Ising model on the tetragonal lattice of chains, with J₁, J₂, W₁, W₂ and h

The infinite tetragonal lattice of chains consists of the integer points (x, y, z), with metric R² = 3x² + 3y² + z². Each site has a spin σ = ±1, and H = Σ J σᵢσⱼ + Σ W σᵢσⱼσₖ − Σ h σᵢ, counting each pair once, with couplings labelled by symmetry class. W₁ acts on every image of the straight row (0,0,0), (0,0,1), (0,0,2) (1 per site). W₂ acts on every image of the right triangle (0,0,0), (1,0,0), (0,0,1) (8 per site).

class | R² | example | pairs per site
1 | 1 | (0,0,0) to (0,0,1) | 1
2 | 3 | (0,0,0) to (1,0,0) | 2

Bound the ground-state energy per site, E₀, for (J₁, J₂, W₁, W₂, h) = (12, −6, 2, −2, 7), (8, 2, 2, 1, 13) and (−5, 2, −1, 1, 5).

With spatial averages M = ⟨σ⟩, C = ⟨σᵢσⱼ⟩ and T = ⟨σᵢσⱼσₖ⟩, the energy per site is E = J₁C₁ + 2J₂C₂ + W₁T₁ + 8W₂T₂ − hM. An inequality that holds in every state of a small cluster can be averaged over all the cluster's symmetry images. That makes it a linear constraint on these moments in any configuration, periodic or not. Below, a, b, c, … are the values on a cluster's sites, in order, and brackets give the classes of their pairs. Each step adds a constraint that the last optimum violates, and minimizes E again. The steps were picked from a wider search, with the final certificate known.

For (12, −6, 2, −2, 7), E = −7M + 12C₁ − 12C₂ + 2T₁ − 16T₂. Term by term, E ≥ −49 at the moments (M, C₁, C₂, T₁, T₂) = (1, −1, 1, −1, 1).
On the pair a (0,0,0), b (0,0,1) [in class 1], L₁ = ⟨(1−a)(1−b)⟩ = 1 − 2M + C₁ ≥ 0. It was −2 at the last optimum; now linear programming gives E ≥ −42 at (0, −1, 1, −1, 1).
On the right triangle a (0,0,0), b (1,0,0), c (0,0,1) [ab in class 2; abc in T₂], ⟨(1−a)(1+b)(1+c) + (1+a)(1−b)(1+c)⟩ = 2 + 2M − 2C₂ − 2T₂, so L₂ = 1 + M − C₂ − T₂ ≥ 0. It was −1; now E ≥ −30 at (0, −1, 0, −1, 1).
On (0,0,0), (1,0,0), (0,0,1) [ac in class 1; abc in T₂], ⟨(1−a)(1−b)(1−c) + (1+a)(1−b)(1+c)⟩ = 2 − 2M + 2C₁ − 2T₂, so L₃ = 1 − M + C₁ − T₂ ≥ 0. It was −1; now E ≥ −26 at (0, −1, 1, −1, 0).
On (0,0,0), (0,0,1), (0,0,2), add these lines, whose means follow the arrows:
  a + c → 2M
  ab + bc → 2C₁
  2abc → 2T₁
Over 2³ states the least sum is −2, so L₄ = 1 + M + C₁ + T₁ ≥ 0. It was −1; now E ≥ −77/3 at (1/3, −1/3, 1, −1, 1/3).
The certificate is E + 77/3 = (23/3)L₁ + 12L₂ + 4L₃ + (1/3)L₄ + (5/3)(1 + T₁), in which no term is negative. From above, a search of periodic cells suggests σ = −1 only where z ≡ 0 mod 3 (3-site cell). Per cell 2 of 3 and 0 of 6 pairs are antiparallel, which matches the optimum, so E₀ = −77/3.
Relative to the ordering energy (a uniformly random configuration’s energy minus this one’s), 77/3, the gap went 91%, 64%, 17%, 1.3%, 0, and dropping one constraint reopens it to 21% (L₂), 10% (L₃) or 1.3% (L₄). Dropping just L₁ costs nothing. The simpler choice of σ = −1 only where z ≡ 0 mod 2 (2-site cell) has moments (0, −1, 1, 0, 0), so the certificate's nonzero term is 1 + T₁ = 1, and it lies (5/3)·1 = 5/3 above the lower bound.

For (8, 2, 2, 1, 13), E = −13M + 8C₁ + 4C₂ + 2T₁ + 8T₂. With L₁ to L₄, E ≥ −21 at (1/3, −1/3, −1, −1, −1).
On the sites of L₂, ⟨(1−a)(1−b)(1+c) + (1+a)(1+b)(1+c)⟩ = 2 + 2M + 2C₂ + 2T₂, so L₅ = 1 + M + C₂ + T₂ ≥ 0. It was −2/3; now E ≥ −19 at (1, 1, −1, −1, −1).
On (0,0,0), (1,0,0) [in class 2], L₆ = ⟨(1−a)(1−b)⟩ = 1 − 2M + C₂ ≥ 0. It was −2; now E ≥ −55/3 at (1/3, −1/3, −1/3, −1, −1).
On the rectangle a (0,0,0), b (1,0,0), c (0,0,1), d (1,0,1), add:
  ab + cd → 2C₂
  abc + abd + acd + bcd → 4T₂
Over 2⁴ states the least sum is −2, so L₇ = 1 + C₂ + 2T₂ ≥ 0. It was −4/3; now E ≥ −13 at (1/3, −1/3, −1/3, −1, −1/3).
The certificate is E + 13 = 7L₁ + L₄ + 4L₇ + (1 + T₁). Take σ = −1 only where x + y − z ≡ 0 mod 3 (3-site cell). Per cell 2 of 3 and 4 of 6 pairs are antiparallel, which matches the optimum, so E₀ = −13.
Relative to the ordering energy, 13, the gap went 62%, 46%, 41%, 0, and dropping one constraint reopens it to 108% (L₁), 7.7% (L₄) or 41% (L₇). For general couplings the multipliers are (J₁ − 4J₂ + 8W₂ + h)/3 on L₁, (2J₁ + 4J₂ − 8W₂ − h)/3 on L₄, 2J₂ − 4W₂ on L₆, 4W₂ on L₇ and (3W₁ + 8W₂ + h − 2J₁ − 4J₂)/3 on (1 + T₁). Varying h alone, the proof holds for 10 ≤ h ≤ 16. Below 10 the structure is beaten by σ = −1 only where x + y + z ≡ 0 mod 2 (2-site cell), with moments (0, −1, −1, 0, 0).

For (−5, 2, −1, 1, 5), E = −5M − 5C₁ + 4C₂ − T₁ + 8T₂. With L₁ to L₇, E ≥ −15 at (1, 1, 1, 1, −1).
On the sites of L₃, ⟨(1−a)(1−b)(1+c) + (1+a)(1−b)(1−c)⟩ = 2 − 2M − 2C₁ + 2T₂, so L₈ = 1 − M − C₁ + T₂ ≥ 0. It was −2; now E ≥ −10 at (0, 1, −1, 1, 0).
On the sites of L₄, add:
  a + c → 2M
  −(ab + bc) → −2C₁
  −2abc → −2T₁
Over 2³ states the least sum is −2, so L₉ = 1 + M − C₁ − T₁ ≥ 0. It was −1; now E ≥ −9 at (0, 1, −1, 0, 0).
The certificate is E + 9 = (3/2)L₆ + (5/2)L₇ + 3L₈ + L₉ + (1 − C₁). Take σ = −1 only where x + y ≡ 0 mod 2 (2-site cell). Per cell 0 of 2 and 4 of 4 pairs are antiparallel, which matches the optimum, so E₀ = −9.
Relative to the ordering energy, 9, the gap went 67%, 11%, 0, and dropping one constraint reopens it to 11% (L₆), 15% (L₇), 67% (L₈) or 11% (L₉). As C₂ = −1 + (1/2)L₆ + (1/2)L₇ − L₈ + (1 − C₁), and C₂ ≥ −1 always, any configuration within ε of E₀ has −1 ≤ C₂ ≤ −1 + ε.

The searches whose results were kept took 0.07 s, with candidate clusters and inequalities already listed.